Anticommutation bounds for Ising bonds with mixed axes on a 12-site fragment of the body-centred cubic lattice

With Pauli matrices X, Y, Z on 12 sites, H is the sum of
XᵢXⱼ on i–j = 1–4, 2–6, 2–8, 3–9, 4–10, 6–11, 8–11, 9–12
ZᵢZⱼ on i–j = 1–6, 2–7, 3–8, 5–11, 6–10, 8–12
2YᵢYⱼ on i–j = 1–5, 2–5, 3–7, 5–10, 7–11, 7–12
Bound its lowest eigenvalue E₀.

Bounds, including those on the stars' eigenvalues, are rounded outwards (lower ones down, upper ones up). Percentages come from the printed bounds.

The 20 terms alone give E₀ ≥ −14×1 − 6×2 = −26. If strings P anticommute in pairs, (Σ cP)² = Σ c². Split H into such groups, and add up their minima:
  X₁X₄ + Z₁Z₆ + 2Y₁Y₅ ≥ −√6
  X₂X₆ ≥ −1
  X₂X₈ + Z₂Z₇ + 2Y₂Y₅ ≥ −√6
  X₃X₉ + Z₃Z₈ + 2Y₃Y₇ ≥ −√6
  X₄X₁₀ + Z₆Z₁₀ + 2Y₅Y₁₀ ≥ −√6
  X₆X₁₁ + Z₅Z₁₁ + 2Y₇Y₁₁ ≥ −√6
  X₈X₁₁ ≥ −1
  X₉X₁₂ + Z₈Z₁₂ + 2Y₇Y₁₂ ≥ −√6
So E₀ ≥ −6×√6 − 2×1 ≥ −16.697.

Halving some terms between two groups does better:
  X₁X₄ + Z₁Z₆ + 2Y₁Y₅ ≥ −√6
  X₂X₆ + 0.5Z₂Z₇ + Y₂Y₅ ≥ −1.5
  X₂X₈ + 0.5Z₂Z₇ + Y₂Y₅ ≥ −1.5
  X₃X₉ + Z₃Z₈ + 2Y₃Y₇ ≥ −√6
  X₄X₁₀ + Z₆Z₁₀ + 2Y₅Y₁₀ ≥ −√6
  X₆X₁₁ + 0.5Z₅Z₁₁ + Y₇Y₁₁ ≥ −1.5
  X₈X₁₁ + 0.5Z₅Z₁₁ + Y₇Y₁₁ ≥ −1.5
  X₉X₁₂ + Z₈Z₁₂ + 2Y₇Y₁₂ ≥ −√6
So E₀ ≥ −4×√6 − 4×1.5 ≥ −15.798.

Or split H into stars, each with half of each of one site's bonds. Their lowest eigenvalues are at least −1.225 for {1,3,10,12}, −1.501 for {2,11}, −1 for {4,9}, −3.042 for {5,7} and −1.415 for {6,8}, so E₀ ≥ −18.816.

From above, take a stabilizer state with X₂X₆ = X₂X₈ = Y₁Y₅ = Y₃Y₇ = Y₅Y₁₀ = Y₇Y₁₁ = Y₇Y₁₂ = −1. The other 13 terms average 0, as each anticommutes with one of these (X₁X₄ with Y₁Y₅, X₃X₉ with Y₃Y₇, X₄X₁₀ with Y₅Y₁₀, X₆X₁₁ with Y₇Y₁₁, X₈X₁₁ with Y₇Y₁₁, X₉X₁₂ with Y₇Y₁₂, Z₁Z₆ with X₂X₆, Z₂Z₇ with X₂X₆, …). So E₀ ≤ −5×2 − 2×1 = −12.

A Lanczos vector on 4096 states certifies E₀ ≤ −15.34139. Relative to that upper bound, the groups are 3.0% off, the stars 23% and the stabilizer state 22%. A moment bound minimizes ⟨H⟩ requiring only ⟨O†O⟩ ≥ 0, for O in the span of 1 and:
  the 36 single Paulis (14 moments after symmetry): no gain over −26
  the 20 terms, knowing only which anticommute (Lovász): E₀ ≥ −15.798, 3.0% off
  the terms, with their true products (49 moments): E₀ ≥ −15.798, 3.0% off
  + all strings on a site or bond (94 moments): E₀ ≥ −15.679, 2.2% off
  + products of touching terms (229 moments, 0.1 s): E₀ ≥ −15.407, 0.43% off
  + products of any two terms (625 moments, 2 s): E₀ ≥ −15.3464, 0.033% off

Uncertified means of each type of term:
term | Lovász | last relaxation | a ground state
XX | −0.537 | −0.530 | −0.529
ZZ | −0.383 | −0.255 | −0.253
YY | −0.766 | −0.798 | −0.799